The equation of state of the t–Jz model on a chain with triangles, four-rings and four sites per cell

Spin-½ electrons move on an infinite one-dimensional lattice with sites A, B, C and D in each cell, and the operators c are projected so that no site is doubly occupied. Each cell's bonds, with the far end's cell offset in brackets, are of five types:
  α: A–D
  β: B–C
  γ: C–D, C–D(1)
  δ: B–B(1)
  ζ: C–C(1)
Coordination numbers are 1 for A, 3 for B and D, and 5 for C.

  H = Σ_bonds [−t T_ij + Jz(Sᶻ_i Sᶻ_j − (1/4) n_i n_j)],

with T_ij = Σ_σ (c†_iσ c_jσ + h.c.), n_i = n_i↑ + n_i↓ and S_i the spin at i. Here t = 1 and Jz = 0.4. Let e(n) be the ground-state energy per site at n electrons per site. What do bounds on it prove about the chemical potential, the charge gap at n = 1/2 and phase separation?

Bounds are rounded outwards (lower ones down, upper ones up), and the lines' intercepts down. Percentages come from the printed numbers.

Lower bounds come from Anderson's argument. In a symmetry-averaged state equivalent terms have equal means, so one cell of H − μ Σ n_i has the same mean as any cluster operator h with the same total coefficient for each type of term. That mean is at least the lowest level of h over all particle numbers, or the sum of these if several clusters share h. The coefficients are optimized on the sites B0 C0 A1 C1 D1 (I) and B0 C0 B1 C1 B2 (II), and then on B0 C0 A1 B1 C1 D1 B2 C2 D2, there with T_ij and S_i·S_j allowed on further pairs, in 13 s a point. Sites are named by position, so B1 is site B of cell 1. Upper bounds are from matrix-product states of bond dimension up to 56. The gap between the two is given relative to the energy that the upper bound gains over uncorrelated sites, filled at random.

At n = 1/2, with sites numbered from 1 as listed, the coefficients on five sites, at μ = −0.05, round to
  h on I = −T_35 − 0.58 T_12 − 1.39 T_25 − 0.61 T_45 − 0.66 T_24 + 0.4 Sᶻ_3 Sᶻ_5 + 0.68 Sᶻ_1 Sᶻ_2 + 1.37 Sᶻ_2 Sᶻ_5 − 0.57 Sᶻ_4 Sᶻ_5 + 0.2 Sᶻ_2 Sᶻ_4 − 0.1 n_3 n_5 − 0.1 n_1 n_2 − 0.36 n_2 n_5 + 0.16 n_4 n_5 + 0.31 n_2 n_4 + 0.05 n_3 + 0.04 n_1 + 0.16 n_2 − 0.43 n_4 + 0.05 n_5.
  h on II = −0.13 T_12 − 0.29 T_34 − 0.57 T_13 − 0.43 T_35 − 0.34 T_24 − 0.06 Sᶻ_1 Sᶻ_2 − 0.22 Sᶻ_3 Sᶻ_4 − 0.24 Sᶻ_1 Sᶻ_3 + 0.64 Sᶻ_3 Sᶻ_5 + 0.2 Sᶻ_2 Sᶻ_4 − 0.13 n_1 n_2 + 0.13 n_3 n_4 − 0.25 n_1 n_3 + 0.15 n_3 n_5 − 0.41 n_2 n_4 + 0.11 n_1 − 0.07 n_3 − 0.03 n_5 + 0.23 n_2 + 0.09 n_4.
With 0, 1, 2, … electrons the lowest levels are about 0.00, −2.09, −2.805, −2.806, −2.35, −1.03 on I; 0.00, −0.80, −1.034, −1.036, −0.97, −0.49 on II. The proved minima give e ≥ [−2.8058 − 1.0359 − 0.05 × 2]/4 ≥ −0.986.

The table's other lower bounds, including all those on 9 sites, come from separate certificates that are not shown. Unless stated otherwise, what follows uses the better lower bound in each row. Each certificate holds at every density, as a line of slope μ below e(n).
n | lower bound, 5 sites | lower bound, 9 sites | upper bound | uncorrelated sites | gap | the better bound's line
1/8 | −0.467 | −0.433 | −0.405 | −0.002 | 6.9% | −0.096 − 2.703n
1/4 | −0.774 | −0.682 | −0.629 | −0.009 | 8.5% | −0.362 − 1.281n
3/8 | −0.945 | −0.814 | −0.750 | −0.021 | 8.8% | −0.541 − 0.728n
1/2 | −0.986 | −0.865 | −0.806 | −0.038 | 7.7% | −0.781 − 0.169n
7/12 | −0.977 | −0.866 | −0.797 | −0.051 | 9.2% | −1.014 + 0.253n
5/8 | −0.960 | −0.845 | −0.775 | −0.059 | 9.8% | −1.257 + 0.659n
3/4 | −0.854 | −0.729 | −0.681 | −0.084 | 8.0% | −1.618 + 1.185n
5/6 | −0.731 | −0.621 | −0.583 | −0.104 | 7.9% | −1.938 + 1.58n
7/8 | −0.618 | −0.551 | −0.521 | −0.115 | 7.4% | −2.071 + 1.737n
Exactly, e(0) = 0.

Since e is convex, its slopes on either side of n lie between those of any chords to a lower and a higher density. The best chords give:
  n = 1/8: μ ≥ (−0.433 − 0)/0.125 ≥ −3.47 and μ ≤ (−0.629 + 0.433)/0.125 ≤ −1.56
  n = 1/4: μ ≥ (−0.682 + 0.405)/0.125 ≥ −2.22 and μ ≤ (−0.750 + 0.682)/0.125 ≤ −0.54
  n = 3/8: μ ≥ (−0.814 + 0.629)/0.125 ≥ −1.48 and μ ≤ (−0.806 + 0.814)/0.125 ≤ 0.07
  n = 1/2: μ ≥ (−0.865 + 0.750)/0.125 ≥ −0.92 and μ ≤ (−0.775 + 0.865)/0.125 ≤ 0.72
  n = 7/12: μ ≥ (−0.866 + 0.750)/(5/24) ≥ −0.56 and μ ≤ (−0.681 + 0.866)/(1/6) ≤ 1.11
  n = 5/8: μ ≥ (−0.845 + 0.806)/0.125 ≥ −0.32 and μ ≤ (−0.583 + 0.845)/(5/24) ≤ 1.26
  n = 3/4: μ ≥ (−0.729 + 0.797)/(1/6) ≥ 0.40 and μ ≤ (−0.521 + 0.729)/0.125 ≤ 1.67
  n = 5/6: μ ≥ (−0.621 + 0.775)/(5/24) ≥ 0.73 and μ ≤ (−0.521 + 0.621)/(1/24) ≤ 2.40
  n = 7/8: μ ≥ (−0.551 + 0.681)/0.125 ≥ 1.04
The charge gap at n = 1/2, the jump of the slope, is at most 0.72 + 0.92 = 1.64. Chords cannot show that it is positive.

If two densities coexist, e is linear between them. That rules out these pairs, and any that enclose them:
  0 and 1/4: mixed with weights 1/2 and 1/2, they have energy at least −0.341, but e(1/8) ≤ −0.405;
  1/8 and 3/8: mixed with weights 1/2 and 1/2, they have energy at least −0.624, but e(1/4) ≤ −0.629;
  1/4 and 5/8: mixed with weights 1/3 and 2/3, they have energy at least −0.791, but e(1/2) ≤ −0.806;
  3/8 and 3/4: mixed with weights 4/9 and 5/9, they have energy at least −0.767, but e(7/12) ≤ −0.797;
  1/2 and 5/6: mixed with weights 5/8 and 3/8, they have energy at least −0.774, but e(5/8) ≤ −0.775.

At a given μ the density minimizes e − μn. A line a + sn and a trial value Φ of e − μn then require a + (s − μ)n ≤ Φ.
  At μ = −2 the state with n = 1/8 reaches −0.155, so n ≥ (−0.155 + 0.096)/(−2.703 + 2) ≥ 0.08 and n ≤ (−0.155 + 0.362)/(−1.281 + 2) ≤ 0.29.
  At μ = −1 the state with n = 1/4 reaches −0.379, so n ≥ (−0.379 + 0.096)/(−2.703 + 1) ≥ 0.16 and n ≤ (−0.379 + 0.781)/(−0.169 + 1) ≤ 0.49.
  At μ = 0 the state with n = 1/2 reaches −0.806, so n ≥ (−0.806 + 0.541)/(−0.728) ≥ 0.36 and n ≤ (−0.806 + 1.257)/0.659 ≤ 0.69.
  At μ = 1 the state with n = 3/4 reaches −1.431, so n ≥ (−1.431 + 1.014)/(0.253 − 1) ≥ 0.55 and n ≤ (−1.431 + 2.071)/(1.737 − 1) ≤ 0.87.